Lower bounds from spin-reflection positivity for an acyclic C₁₂H₁₄ hydrocarbon in the Pariser–Parr–Pople model

The molecule is C₁₂H₁₄, with the SMILES C=CC=CC=C(C=C)C(=C)C=C. Its 12 carbons, numbered in that order, have one π orbital each, and the 11 bonds are 1–2–…–8, 9–10, 11–12, 6–9 and 9–11. The Hamiltonian is H = −t Σ hᵢⱼ + U Σ nᵢ↑nᵢ↓ + Σ Vᵢⱼ(nᵢ − 1)(nⱼ − 1), where hᵢⱼ = Σσ (c†ᵢσ cⱼσ + h.c.) hops along a bond. Here t = 2.4 eV and U = 11.26 eV. The geometry is idealized as flat, with bonds of 1.4 Å and 120° angles; 1–2–3–4, 2–3–4–5, 3–4–5–6, 4–5–6–9, 5–6–7–8, 5–6–9–10 and 6–9–11–12 are trans. The last sum has each pair of atoms once. At r Å apart, Vᵢⱼ is Ohno's form U/√(1 + (Ur/14.4)²) rounded to 0.01 eV, which at the shortest distances gives 7.59 eV at 1.40 Å, 5.25 eV at 2.425 Å and 4.68 eV at 2.80 Å.

E(M) is the lowest energy of this finite lattice model with 12 π electrons and Sᶻ = M, that is, with total spin at least M. We certify these energies and the spin gap.

Bounds are rounded outwards (lower ones down, upper ones up), unless marked ≈. Differences and percentages come from the printed numbers, and errors marked < are rounded up.

Atoms 1, 3, 5, 7, 9 and 12 form one sublattice, against six in the other, and we start from half the difference, M = 0. Exchange particles and holes for the down spins, with a sign on one sublattice. A state becomes a 924×924 matrix W, indexed by the occupations a of six up electrons and b of six down holes. H acts as L(W) = TW + WT + D∘W, where T is the spinless hopping, ∘ multiplies entries, and D(a, b) = ½Σᵢⱼ Vᵢⱼ(aᵢ − bᵢ)(aⱼ − bⱼ) with Vᵢᵢ = 11.26 eV. Moving one electron from atom 1 to 2 costs D = 11.26 − 7.59 = 3.67 eV. The matrix V has no eigenvalue below 1.76 eV, so the cross term −a·Vb is minus a Gram matrix.

Replacing a Hermitian W by |W| can't raise that term and changes no other, so some lowest state has W₀ ⪰ 0 (Lieb). If W ≻ 0 and L(W) ⪰ eW, then E(0) tr(W₀W) = tr(W₀L(W)) ≥ e tr(W₀W). This matrix form of Barta's bound needs only 924×924 factorizations for 853,776 amplitudes. The Hückel levels are ±5.182, ±4.107, ±3.275, ±2.400, ±1.631 and ±0.700 eV. W = 1 has L(W) = 2T, so the lowest six give e ≈ 2×(−17.295) = −34.590 eV. The best determinant found gives −22.42794 eV and a converged Lanczos vector −24.31675 eV. Errors below are measured from the latter, as shares of the correlation energy between the two, 1.88881 eV.

The matrix exp(−βT) is a projected spin-density-wave state, and multiplying its entries by exp(−gD), a Jastrow factor, keeps it positive (β and g are in 1/eV). With tr W² = 1 and δ = 10⁻⁷ added to the diagonal, the largest e and the Rayleigh quotient bracket E(0) (a dash is below −100):

β | g = 0 | g = 0.02 | g = 0.05 | g = 0.07 | g = 0.1
0.3 | [−31.8, −21.5] | [−26.8, −21.2] | [−26.4, −20.5] | [−26.7, −20.0] | [−27.3, −19.0]
0.5 | [–, −22.9] | [−68, −23.1] | [−27.8, −23.2] | [−25.31, −23.1] | [−26.0, −22.6]
0.7 | [–, −22.8] | [–, −23.37] | [−43, −23.82] | [−28.0, −23.91] | [−25.8, −23.75]
1.5 | [–, −22.0] | [–, −22.8] | [−74, −23.65] | [−55, −23.96] | [−41, −24.12]
3 | [–, −21.7] | [–, −22.5] | [−97, −23.45] | [−78, −23.79] | [−70, −24.01]
10 | [–, −21.7] | [–, −22.5] | [–, −23.42] | [–, −23.77] | [–, −24.00]

The best lower bound here, at β = 0.5 and g = 0.07, errs by 53%, and the best upper bound, at β = 1.5 and g = 0.1, by 10%. The latter state's own lower bound is worse than that of W = 1. Lanczos vectors grown from W = 1 needn't be positive, so δ is tuned for their lower bounds.

steps | least eigenvalue of W | δ | E(0) ≥ | error | E(0) ≤ | error
4 | −0.04 | 0.1 | −29.45 | 272% | −18.966 | 283%
8 | −0.01 | 0.1 | −25.86 | 82% | −23.632 | 36%
12 | −0.008 | 0.1 | −27.96 | 193% | −24.265 | 2.7%
16 | −8×10⁻⁴ | 0.01 | −27.83 | 186% | −24.3122 | 0.24%
24 | −5×10⁻⁵ | 3×10⁻⁴ | −24.82 | 27% | −24.31673 | 0.0011%
32 | −3×10⁻⁶ | 3×10⁻⁵ | −24.407 | 4.8% | −24.31675 | <0.0006%

After 94 Lanczos steps, W's eigenvalues begin 0.873, 0.295, 0.189, 0.169 and 0.137, and 34 of the 924 are below 10⁻⁷. With δ = 10⁻⁹ it proves −24.31676 ≤ E(0) ≤ −24.31675 eV, in 12 s. Other sectors go the same way.

M | size of W | free electrons | E(M) ≥ | E(M) ≤ | E(M) − E(M − 1)
0 | 924 | −34.590 | −24.3168 | −24.3167 | –
1 | 792 | −33.190 | −23.2785 | −23.2784 | [1.0382, 1.0384]
2 | 495 | −29.928 | −20.8935 | −20.8934 | [2.3849, 2.3851]
3 | 220 | −25.128 | −17.3145 | −17.3144 | [3.5789, 3.5791]
4 | 66 | −18.578 | −12.7223 | −12.7222 | [4.5921, 4.5923]
5 | 12 | −10.364 | −7.1176 | −7.1175 | [5.6046, 5.6048]
6 | 1 | 0.000 | 0.0000 | 0.0000 | [7.1175, 7.1176]

So the ground state is a singlet, and the lowest state of higher spin is 1.0382 to 1.0384 eV above it, against 1.400 eV for free electrons.